Is there a complete gap above band 1 of a hexagonal lattice with space group P3?

An atom in the infinite continuum has H = −∇² + V with

V = 0.6 [sin x − sin y − sin(x − y)] + 0.6 [cos(x + z) + cos(y − z) + cos(x − y − z)] + 0.6 [sin(2x − y) − sin(x − 2y) − sin(x + y)].

The coordinates are the phases bᵢ·r of the cell's reciprocal basis, so ∇² = ∂x² + ∂x∂y + ∂y² + 1.5∂z², with energies in units of ħ²b₁²/2m. Reciprocal vectors G = (h, j, l) have integer entries, and |G|² = h² + hj + j² + 1.5l². Bound Δ = min E₂(k) − max E₁(k), over the whole Brillouin zone of the primitive cell. Γ is the point k = 0.

Bounds are rounded outwards (lower ones down, upper ones up), and squared distances are rounded up. Percentages and bounds on Δ come from the printed numbers, unless marked “before rounding” or “by slope”.

Term by term V ≥ −(0.6×3 + 0.6×3 + 0.6×3) = −5.4, and subdividing the cell proves V ≥ v = −3.36.

Symmetry and time reversal leave 1/6 of the zone, a polyhedron with corners A = (0, 0, 1/2), A′ = (0, 0, −1/2), (2/3, −1/3, 1/2), (2/3, −1/3, −1/2), (1/3, 1/3, 1/2) and (1/3, 1/3, −1/2), where |k|² ≤ 17/24. Plane waves up to a cutoff give upper bounds. On the rest H(k) ≥ d(G) = (|G| − |k|max)² − 3.36. If every d exceeds 0.2, subtracting Σ V|G⟩⟨G|V/(d − 0.2) over them (Schur) gives a lower matrix, whose levels below 0.2 are lower bounds at every k. Where a coarse search puts the edges, the two matrices give:

G² up to | waves | least d | E₁ at H = (2/3, −1/3, 1/2) | E₂ at K = (1/3, 1/3, 0)
3 | 27 | (√4 − 0.842)² − 3.36 ≈ −2.0 | ≤ −0.569, no lower bound | ≤ −0.019, no lower bound
6 | 59 | (√7 − 0.842)² − 3.36 ≈ −0.1 | ≤ −0.740, no lower bound | ≤ −0.134, no lower bound
10.5 | 149 | (√12 − 0.842)² − 3.36 ≈ 3.5 | [−0.8222, −0.8128] | [−0.1770, −0.1711]
16.5 | 271 | (√17.5 − 0.842)² − 3.36 ≈ 7.8 | [−0.81712, −0.81663] | [−0.17343, −0.17325]

With 271 waves, the symmetry points and corners show that Δ ≤ −0.173 + 0.818 = 0.645:

k | levels for V = 0 | E₁ | E₂
Γ | 0, 1 (×6) | [−0.924, −0.923] | [0.083, 0.084]
M = (1/2, 0, 0) | 1/4 (×2) | [−0.903, −0.901] | [−0.171, −0.170]
K = (1/3, 1/3, 0) | 1/3 (×3) | [−0.900, −0.899] | [−0.174, −0.173]
A | 3/8 (×2) | [−0.831, −0.829] | [−0.068, −0.067]
L = (1/2, 0, 1/2) | 5/8 (×4) | [−0.819, −0.818] | [0.010, 0.012]
H = (2/3, −1/3, 1/2) | 17/24 (×6) | [−0.818, −0.816] | [0.023, 0.024]

In between, use that H(k) − |k|² is affine in k. Cut the domain into eight cells and freeze the lowest state of each centre. Its energy is at least E₁ and convex in k, so the corners prove E₁ ≤ −0.382, as the worst cell keeps the better bound that the same test gave on a larger cell, from which it was cut:

corners (worst 6 cells) | top Ritz value there | bound kept from a larger cell
A, (2/3, −1/3, 1/2), (1/3, −1/6, 0), (1/3, 1/3, −1/2) | −0.543, −0.511, −0.882, −0.268 | −0.382 on A, (2/3, −1/3, 1/2), (2/3, −1/3, −1/2), (1/3, 1/3, −1/2)
A, A′, (1/3, −1/6, 0), (1/3, 1/3, −1/2) | −0.403, −0.603, −0.865, −0.446 | –
(1/3, −1/6, 0), (2/3, −1/3, 1/2), (2/3, −1/3, −1/2), (1/2, 0, 0) | −0.869, −0.507, −0.507, −0.865 | –
(1/6, 1/6, 0), (1/2, 0, 0), (1/3, 1/3, 1/2), (1/3, 1/3, −1/2) | −0.869, −0.865, −0.507, −0.507 | –
(1/3, −1/6, 0), (1/2, 0, 0), (2/3, −1/3, −1/2), (1/3, 1/3, −1/2) | −0.792, −0.829, −0.635, −0.596 | –
(1/6, 1/6, 0), (2/3, −1/3, 1/2), (1/3, 1/3, 1/2), (1/2, 0, 0) | −0.792, −0.596, −0.635, −0.829 | –

For E₂, cut the domain afresh, and in each cell add to the lower matrix a large multiple of the projector on the centre's lowest state. That has rank one, so the least eigenvalue μ is still at most E₂. For any point c, μ − |k − c|² is concave in k, so its least value at the corners bounds the whole cell. With rounded entries this gives E₂ ≥ −0.607:

corners (worst 6 cells) | μ there | c | squared distance to c | least difference
A, A′, (1/3, −1/6, 0), (1/6, 1/6, 0) | −0.232, −0.232, −0.129, −0.133 | (0, 0, 0) | 0.375, 0.375, 0.084, 0.084 | −0.607
(1/6, 1/6, 0), (2/3, −1/3, 1/2), (1/3, −1/6, 0), (1/3, 1/3, −1/2) | −0.119, −0.125, −0.124, −0.127 | (0.5, 0, 0) | 0.084, 0.459, 0.084, 0.459 | −0.586
(1/3, −1/6, 0), (2/3, −1/3, 1/2), (2/3, −1/3, −1/2), (1/3, 1/3, −1/2) | −0.139, −0.132, −0.042, −0.096 | (0.5, −0.01, 0.01) | 0.079, 0.439, 0.469, 0.479 | −0.575
(1/6, 1/6, 0), (2/3, −1/3, 1/2), (1/3, 1/3, 1/2), (1/3, 1/3, −1/2) | −0.131, −0.094, −0.046, −0.133 | (0.5, 0.01, −0.01) | 0.084, 0.479, 0.469, 0.439 | −0.573
A, (2/3, −1/3, 1/2), (1/3, −1/6, 0), (1/6, 1/6, 0) | −0.143, −0.052, −0.116, −0.122 | (0.24, −0.01, 0.28) | 0.128, 0.222, 0.137, 0.142 | −0.274
(1/6, 1/6, 0), A′, (1/3, −1/6, 0), (1/3, 1/3, −1/2) | −0.117, −0.142, −0.120, −0.055 | (0.23, 0.02, −0.29) | 0.143, 0.125, 0.153, 0.208 | −0.273

Conversely, E₁ ≥ −0.81712 at H = (2/3, −1/3, 1/2) and E₂ ≤ −0.17325 at K = (1/3, 1/3, 0), so Δ ≤ 0.64387. The slack is the distance to that, as a share of its size. Now bisect the worst cell repeatedly, each half keeping its parent's bound if that is better. Here the corner values and distances aren't rounded. For comparison, the last column uses only that √(E + 3.36) has slope at most 1 in k, with at least as many cells.

cells | max E₁ ≤ | min E₂ ≥ | Δ ≥ | slack | time | Δ ≥, by slope
3 + 3 | −0.150 | −0.658 | −0.508 | 179% | 0.4 s | −5.672
8 + 8 | −0.382 | −0.607 | −0.225 | 135% | 1.3 s | −4.095
40 + 40 | −0.650 | −0.230 | 0.420 | 35% | 7.6 s | −1.832
200 + 200 | −0.780 | −0.180 | 0.600 | 6.8% | 51 s | −0.651
800 + 800 | −0.8108 | −0.1735 | 0.6373 | 1.0% | 200 s | −0.126

So 0.6373 ≤ Δ ≤ 0.64387, and the gap is complete. Before rounding, the cutoff's uncertainty in the two levels behind the upper bound makes up 10% of this interval. Discarding the cells whose bounds rule them out puts the minimum within 0.31 of K = (2/3, −1/3, 0), up to symmetry.

The same proof at other depths gives:

V scaled by | max E₁ | min E₂ | Δ
0.25 | [0.439, 0.481] | [0.260, 0.267] | [−0.221, −0.172]
0.5 | [0.076, 0.114] | [0.178, 0.187] | [0.064, 0.111]
0.75 | [−0.349, −0.311] | [0.025, 0.035] | [0.336, 0.384]
1 | [−0.81712, −0.8108] | [−0.1735, −0.17325] | [0.6373, 0.64387]

The gap opens between 0.25 and 0.5 times this depth.